Bound states of a waveguide link with two leads

· ← A · · ·
· · B · · ·
C D E F G H
· · · · · ↓

The lettered columns are 5, 4, 4, 4, 3 and 3 wide, and the rows, from the top, 4, 3 and 5 high. Each arrow continues its row or column to infinity. With hard walls, bound the eigenvalues λₙ of −∇² below the continuum.

Bounds are rounded outwards (lower ones down, upper ones up). Gaps and binding energies come from the printed numbers.

The leads are 3 and 4 wide, so the continuum's edge is π²/16 = 0.6168503. Cutting off the leads and separating these pieces, with Neumann conditions on all sides that aren't entirely wall, can only lower any level that lies below the edge:

piece | size | hard on | levels/π²
A | 4×4 | right, top | (1/8)² + (1/8)² = 1/32; too high: (1/8)² + (3/8)² = 5/32
B | 4×3 | left, right | too high: (1/4)² + 0 = 1/16
CD | 9×5 | left, bottom, top | (1/18)² + (1/5)² = 349/8100; too high: (1/6)² + (1/5)² = 61/900
E | 4×5 | bottom | 0 + (1/10)² = 1/100; too high: (1/4)² + (1/10)² = 29/400
F | 4×5 | bottom, top | 0 + (1/5)² = 1/25; too high: (1/4)² + (1/5)² = 41/400
GH | 6×5 | right, top | (1/12)² + (1/10)² = 61/3600; too high: (1/4)² + (1/10)² = 29/400

With five values below 1/16, at most five levels lie there. Hard walls around CDEFGH (23×5, with 554/13225, 629/13225 and 754/13225) prove at least three.

Cut each lead off. A hard wall at the cut raises the levels. A Robin wall with the coefficient κ = √(t − ε), where t is that lead's threshold, can only lower any level that lies below the energy ε. With ε at the edge, finite elements (Lehmann–Goerisch from below, Ritz from above) bracket the count:

lead kept, in widths | Robin levels ≥ | hard levels ≤ | count | time
0 | 0.3582, 0.4602, 0.5074, 0.5392, 0.6680 | 0.3599, 0.4673, 0.5279, 0.6840 | 3 to 4 | 0.2 s
1/2 | 0.3590, 0.4616, 0.5186, 0.5691, 0.6688 | 0.3593, 0.4623, 0.5210, 0.6325 | 3 to 4 | 0.2 s
3/2 | 0.3591, 0.4617, 0.5195, 0.5822, 0.6675 | 0.3592, 0.4618, 0.5198, 0.5940, 0.6694 | 4 | 0.3 s

Putting ε at each level gives the lower bounds below, and trial tails that decay at the rate κ give the upper ones. Binding is the edge minus the upper bound.

n | widest lead's κ | lower | upper | binding/edge | gap/binding
1 | 0.5075 | 0.359145 | 0.359150 | 41.8% | 0.0019%
2 | 0.3938 | 0.461730 | 0.461734 | 25.1% | 0.0026%
3 | 0.3117 | 0.519637 | 0.519644 | 15.8% | 0.0072%
4 | 0.173 | 0.586882 | 0.586897 | 4.86% | 0.050%

So exactly four levels lie below the edge. The maps give the trial probabilities in percent (uncertified), with the sign of ψ, or ± where both signs matter.

n = 1, with under 1% in the leads:
 ·  · <1  ·  ·  ·
 ·  ·  5  ·  ·  ·
 2 18 53 19  3 <1

n = 2, with under 1% in the leads:
  ·   ·  <1   ·   ·   ·
  ·   ·  <1   ·   ·   ·
−11 −20  ±4 +25 +30 +10

n = 3, with 1% in the leads:
  ·   ·  −2   ·   ·   ·
  ·   ·  −4   ·   ·   ·
+33 +20 −12  ±4 +16  +8

n = 4, with 36% in the leads:
  ·   · +44   ·   ·   ·
  ·   · +11   ·   ·   ·
 +1  <1  −3  −2  +2  +1